Building a superpotential for a spiked oscillator, one function at a time

In the continuum in three dimensions, H = −∇² + V(r) (ħ = 1, mass ½), with V(r) = r² + 100/r^(5/2). Bound the lowest level E with ℓ = 0 and with ℓ = 1 by factorizing H. Errors are relative to the kinetic energy.

Bounds are rounded outwards (lower ones down, upper ones up). Errors come from the printed numbers, unless stated otherwise; those marked "under" are worst cases, rounded up.

For ℓ = 0 and any φ(r), let A = d/dr − 1/r + φ. On reduced radial functions H = A†A + L, where L = V + φ′ + 2φ/r − φ², so E ≥ inf L (Barta), as A†A ≥ 0. If the solution of Au = 0 has a finite norm and energy, it gives the upper bound ⟨L⟩. Maximizing inf L is a convex problem. Of 34 candidate terms, each step adds the one that does best and can be rounded and proved in interval arithmetic, with near ties going to the shorter formula. A few of the others, picked by rank, are compared with it, using unrounded and uncertified optima. The tables give each step's bounds, L at a few radii, and the time to round and prove the lower bound. Errors are measured from the middle of the node count's interval.

1. Alone, r leaves an error of 174%. Using r/√(100 + r²) instead would make it about the same, and using r/(100 + r²) instead would make it about the same. With φ = 0.2r, L = 100/r^(5/2) + 0.6 + 0.96r² ≥ 15.64, tightest at r ≈ 2.9. Here u = r exp(−0.1r²).
2. Adding r e^(−r) removes 97% of the error. That gain would be about as large with e^(−0.5r), 84% with 1/(1 + r) and 23% with √r. With φ = 0.73r − 12.54r e^(−r), L = 100/r^(5/2) + 2.19 + 0.4671r² − 37.62e^(−r) + 12.54r e^(−r) + 18.3084r²e^(−r) − 157.2516r²e^(−2r) ≥ 17.477, tightest at r ≈ 2.6 and 3.6. Here u = r exp(−0.365r² − 12.54e^(−r) − 12.54r e^(−r)).
3. Adding 1/r^(5/4) removes 83% of the error. That gain would be 77% as large with r e^(−r²), 5.6% with r/√(4 + r²) and under 1% with 1/√r. With φ = 0.92r − 1.7r e^(−r) − 8.743/r^(5/4), L = 23.559951/r^(5/2) − 6.55725/r^(9/4) + 16.08712/r^(1/4) + 2.76 + 0.1536r² − 29.7262e^(−r)/r^(1/4) − 5.1e^(−r) + 1.7r e^(−r) + 3.128r²e^(−r) − 2.89r²e^(−2r) ≥ 17.531, tightest at r ≈ 2.3 and 3.3.
4. Adding e^(−0.2r) removes 99.7% of the error. That gain would be 99.9% as large with 1/(5 + r). With φ = 0.9817r + 0.231r e^(−r) − 9.5004/r^(5/4) − 0.510811e^(−0.2r), φ′ = 0.9817 + 0.231(1 − r)e^(−r) + 11.8755/r^(9/4) + 0.1021622e^(−0.2r) and L ≥ 17.541854, tightest at r ≈ 2.9 and 3.8.
5. Adding e^(−0.5r) removes 89% of the error. That gain would be 77% as large with r/√(4 + r²). With φ = 0.9868r − 0.176r e^(−r) − 9.7345/r^(5/4) − 0.619598e^(−0.2r) + 0.737182e^(−0.5r), φ′ = 0.9868 + 0.176(r − 1)e^(−r) + 12.168125/r^(9/4) + 0.1239196e^(−0.2r) − 0.368591e^(−0.5r) and L ≥ 17.5418863, tightest at r ≈ 3.1 and 4.1.

A validated node count gives 17.54189017 < E < 17.54189019, with a kinetic energy near 1.09.
step | lower | error | upper | error | L(2) | L(2.6) | L(3) | L(3.6) | L(4) | time
1 | 15.64 | 174% | 62.6 | 4130% | 22.12 | 16.26 | 15.66 | 17.11 | 19.09 | 6 ms
2 | 17.477 | 6.0% | 17.554 | 1.1% | 18.429 | 17.477 | 17.505 | 17.478 | 17.540 | 30 ms
3 | 17.531 | 1.0% | 17.541988 | 0.0090% | 17.557 | 17.538 | 17.536 | 17.538 | 17.587 | 60 ms
4 | 17.541854 | 0.0033% | 17.541890186 | under 2×10⁻⁶% | 17.541900 | 17.541876 | 17.541858 | 17.541864 | 17.541899 | 0.1 s
5 | 17.5418863 | 0.00036% | 17.541890180 | under 1×10⁻⁶% | 17.5419235 | 17.5418897 | 17.5418869 | 17.5418891 | 17.5418870 | 0.2 s

Refitting without one term multiplies the final unrounded error by 37000 (r), 4.3 (r e^(−r)), 390 (1/r^(5/4)), 54 (e^(−0.2r)) and 9.7 (e^(−0.5r)). At step 5 the dual optimum (uncertified), the lowest-energy distribution that these terms can't rule out, puts probabilities 0.19, 0.71 and 0.10 at r ≈ 2.28, 3.12 and 4.14. Its ⟨r⟩ ≈ 3.06 and ⟨V⟩ ≈ 16.4 compare with the true 3.06 and 16.5.

For ℓ = 1, L = V + φ′ + 4φ/r − φ².

1. Alone, r leaves an error of 127%. Using r/√(100 + r²) instead would make it about the same, and using r/(100 + r²) instead would make it about the same. With φ = 0.3r, L = 100/r^(5/2) + 1.5 + 0.91r² ≥ 16.1, tightest at r ≈ 3.0. Here u = r² exp(−0.15r²).
2. Adding 1/r^(5/4) removes 98% of the error. That gain would be 98% as large with r e^(−r). With φ = 0.95r − 8.91/r^(5/4), L = 20.6119/r^(5/2) − 24.5025/r^(9/4) + 16.929/r^(1/4) + 4.75 + 0.0975r² ≥ 17.741, tightest at r ≈ 3.1. Here u = r² exp(−35.64/r^(1/4) − 0.475r²).
3. Adding e^(−0.1r) removes 97% of the error. That gain would be 99.9% as large with 1/(10 + r). With φ = 0.988r − 8.62/r^(5/4) − 0.2568e^(−0.1r), L = 25.6956/r^(5/2) − 23.705/r^(9/4) + 17.03312/r^(1/4) + 4.94 + 0.023856r² − 4.427232e^(−0.1r)/r^(5/4) − 1.0272e^(−0.1r)/r + 0.02568e^(−0.1r) + 0.5074368r e^(−0.1r) − 0.06594624e^(−0.2r) ≥ 17.7701, tightest at r ≈ 2.5 and 3.4.

A validated node count gives 17.77090783 < E < 17.77090784, with a kinetic energy near 1.32.
step | lower | error | upper | error | L(2) | L(2.6) | L(3.1) | L(3.6) | L(4) | time
1 | 16.1 | 127% | 24.23 | 489% | 22.82 | 16.83 | 16.16 | 17.36 | 19.18 | 7 ms
2 | 17.741 | 2.3% | 17.77111 | 0.015% | 17.868 | 17.777 | 17.742 | 17.769 | 17.842 | 30 ms
3 | 17.7701 | 0.061% | 17.7709090 | 0.000088% | 17.78076 | 17.77016 | 17.77030 | 17.77031 | 17.77271 | 60 ms

At step 3 the dual optimum (uncertified), the lowest-energy distribution that these terms can't rule out, puts probabilities 0.41 and 0.59 at r ≈ 2.51 and 3.48. Its ⟨r⟩ ≈ 3.08 and ⟨V⟩ ≈ 16.4 compare with the true 3.08 and 16.5.

These factorizations alone put the excitation energy between 0.22820 and 0.22903.